Two-electron density-matrix bounds for the nitrate radical (NO₃) with N–O1 at 1.5 Å, (5e, 5o)

The model geometry is planar D3h, with these bond lengths in Å: each N–O 1.22. From there N–O1 is set to 1.5 Å, the pieces moving rigidly. H is the Coulomb Hamiltonian of 5 electrons in the 5 natural orbitals of a ²B₂ CASSCF/cc-pVDZ solution, with 13 inner orbitals (7 a₁, 1 a₂, 2 b₁, 3 b₂) kept full. This finite model is defined by its integrals in double precision, and its lower bounds say nothing about the continuum.

Orbitals (C2v labels; main atomic weights; outer means beyond the valence shells):
1 (b₂): mixed; O2/O3 2p 79%, N 2p 17%
2 (a₁): σ(N–O1); O1 2p 56%, N 2p 28%
3 (b₂): O1 2p
4 (a₁): σ*(N–O1); O1 2p 41%, N 2p 29%
5 (b₁): outer

The determinant Φ with occupations |22100⟩ and unpaired spins up lies at −278.7981 hartree. E is H's lowest doublet eigenvalue, in millihartree (mEh) from there, and −E will be called the correlation energy. How closely does each positivity condition bound E, and what does it forbid?

Energy bounds are rounded outwards (lower ones down, upper ones up). The gaps and percentages that follow come from the printed numbers, and are rounded up where marked ≤ and down where marked ≥.

⟨H⟩ is linear in the one- and two-electron density matrices (the moments), so its minimum under conditions that every state obeys is a lower bound, here certified in interval arithmetic. The minimizing moments are called the optimum. With annihilators a, occupations n = a†a and their total N, ⟨B†B⟩ ≥ 0 for any linear combination B of monomials aa (D), a†a† (Q) or a†a (G). For aaa (T1) or a†aa (T2), the three-electron terms cancel in ⟨B†B + BB†⟩ ≥ 0. With S_z = S = 1/2, the sum rules are ⟨X(N↑ − 3)⟩ = ⟨X(N↓ − 2)⟩ = ⟨XS₊⟩ = 0 for X = 1 or a†a. They fix 3 ↑↑, 6 ↑↓ and 1 ↓↓ electron pairs, and 1, 6 and 3 hole pairs. The 153 distinct moments fill blocks of these sizes.
operators | A₁ | A₂ | B₁ | B₂
D, Q, ΔS_z = 0 | 9 | 4 | 4 | 8
D, Q, ΔS_z = ±1 | 2 | 2 | 2 | 4
G, ΔS_z = 0 | 18 | 8 | 8 | 16
G, ΔS_z = ±1 | 9 | 4 | 4 | 8
T1, ΔS_z = ±1/2 | 14 | 12 | 10 | 14
T1, ΔS_z = ±3/2 | 2 | 4 | 2 | 2
T2, ΔS_z = ±1/2 | 52 | 36 | 35 | 52
T2, ΔS_z = ±3/2 | 14 | 12 | 10 | 14

H couples Φ by V = 222 mEh to a function with occupations |20120⟩ that lies Δ = 1222 above it, so those two alone reach about Δ/2 − √(V² + Δ²/4) = −39. Full CI (20 ²B₂ functions) gives a state Ψ with the leading weights |22100⟩ 0.965, |20120⟩ 0.029, |21110⟩ 0.0039, |11210⟩ 0.00087, |20102⟩ 0.00037 and occupations 1.999, 1.936, 1.001, 0.064, 0.001. Ψ proves E ≤ −43.2382 and is numerically exact, so a lower bound's gap to that is its own slack. Among cheaper upper bounds, CISD (12 functions) gives −43.160 and CISDT (18 functions) gives −43.2371, with excitations counted by orbital occupations.

In the ladder, Pauli caps each spin orbital at one electron. An eigenvalue is the least value of a condition's mean square over B with coefficients of norm 1, and the last column has those below −10⁻⁵ of the next two conditions, at each optimum.
conditions | E ≥ | gap | gap over −E | seconds | eigenvalues
D | −1266 | 1222.7618 | 2828% | 0.05 | Q −1.5, G −3.8
D+Pauli | −1009 | 965.7618 | 2234% | 0.07 | Q −0.99, G −2.3
DQ | −63.5 | 20.2618 | 47% | 0.09 | G −0.11, T1 −0.11
DG | −43.610 | 0.3718 | 0.86% | 0.1 | Q −0.0045, T1 −0.0046
DQG | −43.3293 | 0.0911 | 0.21% | 0.2 | T1 −0.00025, T2 −0.00031
DQG+T1 | −43.2429 | 0.0047 | 0.011% | 0.3 | T2 −0.00003
DQG+T2 | −43.2384 | 0.0002 | ≤ 0.00047% | 0.7 | –
DQG+T1+T2 | −43.2383 | 0.0001 | ≤ 0.00024% | 0.9 | –

D alone lets orbital 1 [mixed] hold 2.48 electrons, and Pauli closes 21% of the D gap.

The D+Pauli optimum violates Q, for example on orbital 1 [mixed]. For B = a†₁↑a†₁↓, B†B = (1−n₁↑)(1−n₁↓) = 1 − n₁↑ − n₁↓ + n₁↑n₁↓ has the rounded mean 0.000 in Ψ, but −0.944 in that optimum. In all, Q closes 98% of the D+Pauli gap. Imposing this inequality alone gives E ≥ −727, or 30% of the gain from Q.

The DQ optimum violates G, for example on orbitals 1 [mixed], 2 [σ(N–O1)], 3 [O1 2p] and 4 [σ*(N–O1)]. Take B₁ = a†₄↑a₂↑, B₂ = a†₃↓a₁↓ and B₃ = a†₂↓a₄↓.
rounded mean of | Ψ | DQ
B₁†B₁ = n₂↑(1−n₄↑) = n₂↑ − n₂↑n₄↑ | 0.966 | 0.955
B₂†B₂ = n₁↓(1−n₃↓) = n₁↓ − n₁↓n₃↓ | 0.996 | 0.919
B₃†B₃ = (1−n₂↓)n₄↓ = n₄↓ − n₂↓n₄↓ | 0.030 | 0.044
B₁†B₂ = a†₂↑a₄↑a†₃↓a₁↓ = −a†₂↑a†₃↓a₄↑a₁↓ | −0.003 | −0.007
B₁†B₃ = a†₂↑a₄↑a†₂↓a₄↓ = a†₂↑a†₂↓a₄↓a₄↑ | −0.169 | −0.207
B₂†B₃ = a†₁↓a₃↓a†₂↓a₄↓ = a†₁↓a†₂↓a₄↓a₃↓ | 0.016 | 0.199
For B = B₁ − B₂ + 4B₃, the last column gives ⟨B†B⟩ = 0.955 + 0.919 + 16×0.044 + 2×0.007 − 8×0.207 − 8×0.199 = −0.656, against 0.968 in Ψ. In all, G closes 99.6% of the DQ gap. Imposing this 3×3 block alone gives E ≥ −54.40, or 45% of the gain from G. All of G on these 4 orbitals gives E ≥ −43.516, or 99.1% of that gain.

The DG optimum violates Q, for example on orbitals 1 [mixed], 2 [σ(N–O1)] and 4 [σ*(N–O1)]. Take B₁ = a†₄↑a†₄↓, B₂ = a†₂↑a†₂↓ and B₃ = a†₁↑a†₁↓.
rounded mean of | Ψ | DG
B₁†B₁ = (1−n₄↑)(1−n₄↓) = 1 − n₄↑ − n₄↓ + n₄↑n₄↓ | 0.9656 | 0.9647
B₂†B₂ = (1−n₂↑)(1−n₂↓) = 1 − n₂↑ − n₂↓ + n₂↑n₂↓ | 0.0299 | 0.0294
B₃†B₃ = (1−n₁↑)(1−n₁↓) = 1 − n₁↑ − n₁↓ + n₁↑n₁↓ | 0.0001 | −0.0003
B₁†B₂ = a₄↓a₄↑a†₂↑a†₂↓ = a†₂↑a†₂↓a₄↓a₄↑ | −0.1686 | −0.1689
B₁†B₃ = a₄↓a₄↑a†₁↑a†₁↓ = a†₁↑a†₁↓a₄↓a₄↑ | −0.0109 | −0.0176
B₂†B₃ = a₂↓a₂↑a†₁↑a†₁↓ = a†₁↑a†₁↓a₂↓a₂↑ | 0.0019 | −0.0003
The last column's −0.0003 for B₃ is already impossible, and the cross terms make it worse. For B = B₁ + 5B₂ + 5B₃, ⟨B†B⟩ = 0.9647 + 25×0.0294 − 25×0.0003 − 10×0.1689 − 10×0.0176 − 50×0.0003 = −0.1878, against 0.0156 in Ψ. In all, Q closes 75% of the DG gap. Imposing this 3×3 block alone gives E ≥ −43.3926, or 77% of the gain from Q. All of Q on these 3 orbitals gives E ≥ −43.3774, or 83% of that gain.

The DQG optimum violates T1, for example on orbitals 1 [mixed], 2 [σ(N–O1)], 3 [O1 2p] and 4 [σ*(N–O1)]. Take B₁ = a₄↑a₃↓a₂↓ and B₂ = a₄↑a₂↓a₁↓ (braces are anticommutators).
rounded mean of | Ψ | DQG
{B₁†, B₁} = n₂↓n₃↓n₄↑ + (1−n₂↓)(1−n₃↓)(1−n₄↑) = 1 − n₂↓ − n₃↓ − n₄↑ + n₂↓n₃↓ + n₂↓n₄↑ + n₃↓n₄↑ | 0.00156 | 0.00153
{B₂†, B₂} = n₁↓n₂↓n₄↑ + (1−n₁↓)(1−n₂↓)(1−n₄↑) | 0.00095 | 0.00114
{B₁†, B₂} = −[n₂↓n₄↑ − (1−n₂↓)(1−n₄↑)]a†₃↓a₁↓ = (1 − n₂↓ − n₄↑)a†₃↓a₁↓ | −0.00103 | −0.00138
In the last column the cross term's size exceeds the Cauchy–Schwarz limit √(0.00153×0.00114) = 0.00132. For B = B₁ + B₂, ⟨B†B + BB†⟩ = 0.00153 + 0.00114 − 2×0.00138 = −0.00009, against 0.00045 in Ψ. In all, T1 closes 95% of the DQG gap. Imposing this 2×2 block alone gives E ≥ −43.3289, or 0.5% of the gain from T1. All of T1 on these 4 orbitals gives E ≥ −43.2786, or 59% of that gain.

The DQG optimum violates T2, for example on orbitals 1 [mixed], 2 [σ(N–O1)] and 3 [O1 2p]. Take B₁ = a†₂↑a₃↓a₂↓ and B₂ = a†₂↑a₂↓a₁↓.
rounded mean of | Ψ | DQG
{B₁†, B₁} = (1−n₂↑)n₂↓n₃↓ + n₂↑(1−n₂↓)(1−n₃↓) = n₂↑ − n₂↑n₂↓ − n₂↑n₃↓ + n₂↓n₃↓ | 0.00118 | 0.00121
{B₂†, B₂} = n₁↓(1−n₂↑)n₂↓ + (1−n₁↓)n₂↑(1−n₂↓) | 0.00094 | 0.00102
{B₁†, B₂} = −[(1−n₂↑)n₂↓ − n₂↑(1−n₂↓)]a†₃↓a₁↓ = (n₂↑ − n₂↓)a†₃↓a₁↓ | −0.00103 | −0.00122
In the last column the cross term's size exceeds the Cauchy–Schwarz limit √(0.00121×0.00102) = 0.00111. For B = B₁ + B₂, ⟨B†B + BB†⟩ = 0.00121 + 0.00102 − 2×0.00122 = −0.00021, against 0.00006 in Ψ. In all, T2 closes 99.8% of the DQG gap. Imposing this 2×2 block alone gives E ≥ −43.3283, or 1.1% of the gain from T2. All of T2 on these 3 orbitals gives E ≥ −43.3267, or 2.9% of that gain.

The DQG+T1 optimum violates T2, for example on orbitals 1 [mixed], 2 [σ(N–O1)], 3 [O1 2p] and 4 [σ*(N–O1)]. Take B₁ = a†₂↑a₄↓a₃↓, B₂ = a†₄↑a₄↓a₁↓ and B₃ = a†₂↑a₂↓a₁↓.
rounded mean of | Ψ | DQG+T1
{B₁†, B₁} = (1−n₂↑)n₃↓n₄↓ + n₂↑(1−n₃↓)(1−n₄↓) = n₂↑ − n₂↑n₃↓ − n₂↑n₄↓ + n₃↓n₄↓ | 0.965288 | 0.965298
{B₂†, B₂} = n₁↓(1−n₄↑)n₄↓ + (1−n₁↓)n₄↑(1−n₄↓) | 0.001183 | 0.001185
{B₃†, B₃} = n₁↓(1−n₂↑)n₂↓ + (1−n₁↓)n₂↑(1−n₂↓) | 0.000945 | 0.000937
{B₁†, B₂} = −[n₄↓ + (1−n₄↓)]a†₃↓a†₄↑a₂↑a₁↓ = −a†₃↓a†₄↑a₂↑a₁↓ | −0.023092 | −0.023207
{B₁†, B₃} = [(1−n₂↑) + n₂↑]a†₃↓a†₄↓a₂↓a₁↓ = a†₃↓a†₄↓a₂↓a₁↓ | 0.016397 | 0.016493
{B₂†, B₃} = [n₁↓ + (1−n₁↓)]a†₂↑a†₄↓a₄↑a₂↓ = a†₂↑a†₄↓a₄↑a₂↓ | 0.000256 | 0.000257
For B = B₁ + 23B₂ − 23B₃, the last column gives ⟨B†B + BB†⟩ = 0.965298 + 529×0.001185 + 529×0.000937 − 46×0.023207 − 46×0.016493 − 1058×0.000257 = −0.010270, against 0.003658 in Ψ. In all, T2 closes 98% of the DQG+T1 gap. Imposing this 3×3 block alone gives E ≥ −43.2411, or 39% of the gain from T2. All of T2 on these 4 orbitals gives E ≥ −43.2387, or 91% of that gain.

The optima's moments, here and above, are uncertified. In this selection, n with no arrow counts both spins.
rounded mean of | Ψ | DQG+T1+T2 | DQG+T1 | DQG | DQ
n₁ | 1.999 | 1.999 | 1.999 | 1.999 | 1.919
n₂ | 1.936 | 1.936 | 1.936 | 1.936 | 1.910
n₃ | 1.001 | 1.001 | 1.001 | 1.001 | 1.079
n₄ | 0.064 | 0.064 | 0.064 | 0.064 | 0.090
n₅ | 0.001 | 0.001 | 0.001 | 0.001 | 0.002
a†₄↑a†₄↓a₂↓a₂↑ | −0.169 | −0.169 | −0.169 | −0.169 | −0.207
a†₅↑a†₅↓a₂↓a₂↑ | −0.019 | −0.019 | −0.019 | −0.020 | −0.038
a†₄↑a†₄↓a₁↓a₁↑ | −0.011 | −0.011 | −0.011 | −0.011 | −0.021

So −43.2383 ≤ E ≤ −43.2382. CISD provably holds at least 43.160/43.3293 ≥ 99.6% of the correlation energy by DQG, and 43.160/43.2383 ≥ 99.8% by DQG+T1+T2.